Frustrating spins 1/2 and 1 on a 12-site fragment of the face-centred cubic lattice

Sites 1, 2, 3, 4, 6, 7, 9, 10, 11, 12 have spin s = 1/2; sites 5, 8 have spin s = 1. H = Σ J Sᵢ·Sⱼ over 22 bonds:
J = 1 on 1–2, 1–3, 1–6, 2–4, 3–4, 4–7, 5–6, 6–9, 7–8, 7–12, 9–10, 9–11, 10–12, 11–12
J = x on 1–5, 2–7, 3–6, 4–8, 5–9, 6–11, 7–10, 8–12
As x rises from 0, bound the first point x* at which the ground state's total spin changes.

Bounds are rounded outwards (lower ones down, upper ones up), and the intercepts and slopes of the states' lines are rounded up. Percentages come from the printed bounds.

Write H = A + xB. For x ≤ 0, Lieb–Mattis applies to the sublattices {1,4,5,8,9,12} and {2,3,6,7,10,11}, of spins 4×1/2 + 2×1 = 4 and 6×1/2 = 3, so S = 1. Let E be the lowest energy with S = 1, and F that of the other 7 sectors. Certified diagonalization (0.1 s) gives, at x = 0:
S | multiplets | energy ≥ | slope ⟨B⟩ ≤
0 | 207 | −6.322 | 1.131
1 | 497 | −6.382 | 1.625
2 | 526 | −5.717 | 1.792
3 | 364 | −4.842 | 1.691
4 | 174 | −3.467 | 1.773
The 3 sectors left out have energy ≥ −1.519.

Split B into solvable pieces, with S(…) summing spins:
  S₅·S(1,9) ≥ −1×(1 + 1) = −2; likewise S₈·S(4,12)
  S₆·S(3,11) ≥ −(1/2)×(1 + 1) = −1; likewise S₇·S(2,10)
So B ≥ −2×2 − 2×1 = −6. By Weyl, F ≥ −6.322 − 6x while E's state at x = 0 gives E ≤ −6.381 + 1.625x, so x* ≥ 0.059/7.625 ≥ 0.00773.

E and F are concave, so they lie above their chords and below their states' lines ⟨A⟩ + x⟨B⟩. The spin holds while one of E's lines is under F's chords, and has changed once one of F's lines is under E's chords.
x = 2: E ≥ −12.836 with line −1.717 − 5.558x, and F ≥ −12.181 (S = 0) with line −0.418 − 5.881x.
  −6.381 + 1.625x minus F's chord is −0.059 at 0 and 9.05 at 2, so x* ≥ 2×0.059/9.109 ≥ 0.012.
x = 1: E ≥ −7.715 with line −3.454 − 4.259x, and F ≥ −6.882 (S = 0) with line −3.461 − 3.42x.
  −6.381 + 1.625x minus F's chord is −0.059 at 0 and 2.126 at 1, so x* ≥ 1×0.059/2.185 ≥ 0.027.
x = 0.5: E ≥ −6.22 with line −5.554 − 1.33x, and F ≥ −6.073 (S = 0) with line −5.956 − 0.232x.
  −6.381 + 1.625x minus F's chord is −0.059 at 0 and 0.5045 at 0.5, so x* ≥ 0.5×0.059/0.5635 ≥ 0.052.
x = 0.2: E ≥ −6.14 with line −6.281 + 0.71x, and F ≥ −6.143 (S = 0) with line −6.272 + 0.651x.
  −6.381 + 1.625x minus F's chord is −0.059 at 0 and 0.087 at 0.2, so x* ≥ 0.2×0.059/0.146 ≥ 0.080.
  −6.272 + 0.651x minus E's chord is 0.11 at 0 and −0.0018 at 0.2, so x* ≤ 0.2×0.11/0.1118 ≤ 0.20.
x = 0.15: E ≥ −6.1824 with line −6.3296 + 0.9818x, and F ≥ −6.1778 (S = 0) with line −6.2941 + 0.7762x.
  [0, 0.15] is safe: at worst, at 0.15, −6.182 < −6.178.
  −6.3296 + 0.9818x minus F's chord is −0.00453 at 0.15 and 0.00976 at 0.2, so x* ≥ 0.15 + 0.05×0.00453/0.01429 ≥ 0.165.
  −6.272 + 0.651x minus E's chord is 0.00805 at 0.15 and −0.0018 at 0.2, so x* ≤ 0.15 + 0.05×0.00805/0.00985 ≤ 0.191.
x = 0.18: E ≥ −6.1553 with line −6.3032 + 0.822x, and F ≥ −6.1556 (S = 0) with line −6.2817 + 0.7011x.
  −6.3032 + 0.822x minus F's chord is −0.0021 at 0.15 and 0.00036 at 0.18, so x* ≥ 0.15 + 0.03×0.0021/0.00246 ≥ 0.1756.
  −6.2817 + 0.7011x minus E's chord is 0.005865 at 0.15 and −0.000202 at 0.18, so x* ≤ 0.15 + 0.03×0.005865/0.006067 ≤ 0.1791.
x = 0.177: E ≥ −6.1578 with line −6.3061 + 0.8384x, and F ≥ −6.1577 (S = 0) with line −6.283 + 0.7087x.
  [0.15, 0.177] is safe: at worst, at 0.177, −6.157706 < −6.157700.
  −6.3032 + 0.822x minus F's chord is −0.000006 at 0.177 and 0.00036 at 0.18, so x* ≥ 0.177 + 0.003×0.000006/0.000366 ≥ 0.1770.
  −6.2817 + 0.7011x minus E's chord is 0.0001947 at 0.177 and −0.000202 at 0.18, so x* ≤ 0.177 + 0.003×0.0001947/0.0003967 ≤ 0.1785.

So 0.1770 ≤ x* ≤ 0.1785. The width is 0.85% of the lower end, and Weyl's bound reached 4.4% of that end. To first order in x, S = 0 would cross at (−6.322 + 6.382)/(1.625 − 1.131) ≈ 0.121. Classical spins start to cant near 0.211. Further diagonalization finds a ground state with S = 0 at x = 0.179; S = 1 at x = 0.5, 1, 1.5, 2, 3, 5 and 10.